Vibrational levels v = 0 to 3 of ³¹P⁷⁸Se

The ²Π state of ³¹P⁷⁸Se, not rotating and with electron spin ignored, is modelled in cm⁻¹ on the whole line by

H = −1.947 d²/dx² + V, V = 40160y² + 100y³ − 300y⁴ − 800y⁵, y = 1 − e⁻ˣ < 1.

Here x = 1.6(r − 2.057) for a bond length r in Å, and the reduced mass 22.163 u gives the kinetic coefficient K = 1.947. V was fitted to CCSD(T)/def2-TZVPP energies from 1.86 to 2.32 Å (rms error 1 cm⁻¹ about its unrounded minimum) and made to keep a single well outside that range; the rounded numbers define H.

Enclose the eigenvalues E₀ < … < E₃. Could a single Morse curve have these 4 levels? All claims are about this model, not about experiment.

Bounds, including derived ones and any figure marked "at least", are rounded outwards (lower ones down, upper ones up). Unless stated otherwise, widths and differences come from the printed numbers.

A lower bound on E₃ from a trial function needs one on E₄ first. The Morse curve M = 39100y² lies under V, since V − M ≈ 1060y² + 100y³ − 300y⁴ − 800y⁵ is never negative for y ≤ 1 (Sturm's theorem). Its levels, 551.825(v + ½) − 1.947(v + ½)², are lower bounds by the min–max principle: E₀ ≥ 275.4, E₁ ≥ 823.3, E₂ ≥ 1367.3, E₃ ≥ 1907.5 and E₄ ≥ 2443.7.

As trial functions take φ_v = exp(−(143.0976 − v)x − 143.594e⁻ˣ) L_v^(286.1952 − 2v)(287.188e⁻ˣ), with L a Laguerre polynomial. They are the eigenfunctions of a Morse curve close to 40146(y + 2.51×10⁻⁵)², and their mean energies ε and variances σ² are rational. Kato's inequalities, ε − σ²/(β − ε) ≤ E_v ≤ ε + σ²/(ε − α) for E_(v−1) ≤ α < ε < β ≤ E_(v+1), pass each level's best bound so far to its neighbour. Going down, the first step is 1933.332060 − 0.02821/(2443.7 − 1933.332060) for E₃. Going up from E₀ ≤ 279.13122, the first step is 834.461491 + 0.01099/555.330271 for E₁.

v | ε | σ² | lower | upper
0 | 279.131216 | 0.007338 | 279.13120 | 279.13122
1 | 834.461491 | 0.01099 | 834.46147 | 834.46152
2 | 1385.863000 | 0.01411 | 1385.86297 | 1385.86303
3 | 1933.332060 | 0.02821 | 1933.33200 | 1933.33212

Lehmann's method uses all functions at once: if (H − λ)(H − 2443.7) is negative on a j-dimensional space, at least j levels lie between λ and 2443.7, and as at most 4 lie below that, E_(4−j) > λ. Take exp(−(140.0976 + k)x − 143.594e⁻ˣ) for k = 0, …, N − 1, which span φ₀ to φ₃ at N = 4. With Ritz values from above, the widths, in parts per million of the fundamental (555.3 cm⁻¹), are as follows. The first row is the table above, and the others are taken before rounding. Only the first row's time includes optimizing the exponents.

functions | E₀ | E₁ | E₂ | E₃ | time
one each | 0.036 | 0.090 | 0.11 | 0.22 | 400 ms
N = 4 | <0.001 | 0.0053 | 0.018 | 0.087 | 5 ms
N = 8 | <0.001 | <0.001 | <0.001 | 0.012 | 9 ms
N = 12 | <0.001 | <0.001 | <0.001 | <0.001 | 10 ms

To these digits no ε falls below its level, though only that of φ₀ is an upper bound in general. The best of these enclosures for ³¹P⁷⁸Se, rounded outwards, are:

v | E_v | E_v − 2E_(v−1) + E_(v−2)
0 | [279.13120, 279.13121] | –
1 | [834.46149, 834.46150] | –
2 | [1385.86299, 1385.86300] | [−3.92881, −3.92877]
3 | [1933.33204, 1933.33205] | [−3.93247, −3.93243]

A Morse spectrum has equal second differences, so these levels are not one. Extrapolating it from the lowest three gives 3E₂ − 3E₁ + E₀ for v = 3. That lies in [1933.33567, 1933.33574], and is too high by at least 0.0036 cm⁻¹.

Gaps and ratios use the printed bounds unless stated. Intermediate decimals and uncertified values are each rounded from full precision.